Certified bond orders and charges of two tetrahedra that share a corner in the Hubbard model

The seven sites have one orbital each, and the 12 bonds are 1–2–3–4, 5–6–7, 1–3, 1–4, 1–5, 1–6, 1–7, 2–4 and 5–7. The Hamiltonian is H = −t Σ hᵢⱼ + U Σ nᵢ↑nᵢ↓, where hᵢⱼ = Σσ (c†ᵢσ cⱼσ + h.c.) hops along a bond. Here t = 1 and U = 2, so energies are in units of t.

Consider the lowest state of this finite lattice model with four electrons and total spin S = Sᶻ = 0, or the equal mixture if there are several. We bound its expectation values of nine local operators X, such as h₂₃, n₁, n₂↑n₂↓ and S₂·S₃. A bond's order is ⟨hᵢⱼ⟩/2.

Bounds are rounded outwards (lower ones down, upper ones up). Ratios and percentages come from the printed numbers.

The one-electron levels are −3.646, −2, 1 (four times) and 1.646, so four free electrons close a shell below a gap of 3.000. A Lanczos vector of spin 0 over 441 determinants shows that the lowest singlet has ⟨H⟩ ≤ −10.3290, against −10.1473 for the best determinant found, a correlation energy of 0.1817. So that singlet's ⟨X⟩ lies between the least and greatest values over all moments that obey its ceiling on ⟨H⟩, make ⟨A†B⟩ a positive semidefinite matrix, and have ⟨A†Z⟩ = 0 for Z = Σnᵢ − 4 and the total Sᶻ and S⁺. They are also invariant under spin rotations and the 72 permutations of the sites that preserve H. A and B run over 1, cᵢσ, nᵢ, nᵢ↑nᵢ↓, cᵢ↑cᵢ↓ and the spins Sᵢ and the families below, together with adjoints, spin-rotated images and i ↔ j.

level | added | moments | ⟨H⟩ ≥ | room under the ceiling | room/correlation energy | seconds for all X
1 | nᵢ↓cᵢ↑ on the 7 sites | 30 | −10.3451 | 0.0161 | 8.9% | 1.0
2 | Sᶻᵢcⱼ↑ + S⁻ᵢcⱼ↓ on the 12 bonds | 57 | −10.3341 | 0.0051 | 2.8% | 1.6
3 | Sᶻᵢcₖ↑ + S⁻ᵢcₖ↓ on the 9 pairs i, k two bonds apart; c†ᵢσ cⱼσ′ and cᵢσ cⱼσ′ on the 12 bonds | 93 | −10.3301 | 0.0011 | 0.61% | 3.8
4 | stationarity conditions, ⟨[H, A†B]⟩ = 0, true of any eigenstate, for A and B of the form cᵢ↑ or nᵢ↓cᵢ↑ | 95 | −10.3301 | 0.0011 | 0.61% | 3.7

Each end of each interval on ⟨X⟩ has its own verified certificate.

X | free electrons | level 1 | level 2 | level 3 | level 4 | symmetry-averaged trial state
h₁₂ | 0.756 | [0.720, 0.768] | [0.730, 0.757] | [0.7376, 0.7499] | [0.7431, 0.7444] | 0.7438
h₂₃ | 1.126 | [1.081, 1.133] | [1.096, 1.124] | [1.1043, 1.1172] | [1.1102, 1.1118] | 1.1111
h₂₃ − h₁₂ | 0.370 | [0.316, 0.409] | [0.340, 0.392] | [0.3552, 0.3789] | [0.3660, 0.3686] | 0.3673
n₁ | 0.622 | [0.545, 0.680] | [0.571, 0.645] | [0.5899, 0.6243] | [0.6056, 0.6083] | 0.6067
n₂ | 0.563 | [0.553, 0.576] | [0.559, 0.572] | [0.5626, 0.5684] | [0.5652, 0.5658] | 0.5655
n₁↑n₁↓ | 0.097 | [0.051, 0.098] | [0.061, 0.087] | [0.0679, 0.0800] | [0.0732, 0.0750] | 0.0741
n₂↑n₂↓ | 0.079 | [0.044, 0.061] | [0.049, 0.059] | [0.0521, 0.0563] | [0.0539, 0.0546] | 0.0543
S₁·S₂ | −0.054 | [−0.065, −0.052] | [−0.061, −0.054] | [−0.0589, −0.0559] | [−0.0577, −0.0571] | −0.0573
S₂·S₃ | −0.119 | [−0.17, 0.36] | [−0.143, −0.130] | [−0.1398, −0.1355] | [−0.1381, −0.1371] | −0.1378

Level 1 proves that ⟨h₂₃⟩ > ⟨h₁₂⟩ and that the interaction lowers ⟨n₂↑n₂↓⟩. Level 2 proves that the interaction lowers ⟨S₂·S₃⟩. Subtracting level 4's intervals of h₂₃ and h₁₂ would give [0.3658, 0.3687], 1.12 times as wide as bounding the difference itself.

A worse trial state raises the ceiling. At level 3 the interval for h₁₂ then grows like this:

ceiling raised by | room | interval | width/√room
0 | 0.0011 | [0.7376, 0.7499] | 0.37
0.001 | 0.0021 | [0.7352, 0.7521] | 0.37
0.003 | 0.0041 | [0.7316, 0.7553] | 0.37
0.02 | 0.0211 | [0.7146, 0.7683] | 0.37

From the first row to the third, the width goes as the room to the power 0.50, near the ½ expected if the least energy at fixed ⟨X⟩ is quadratic in ⟨X⟩.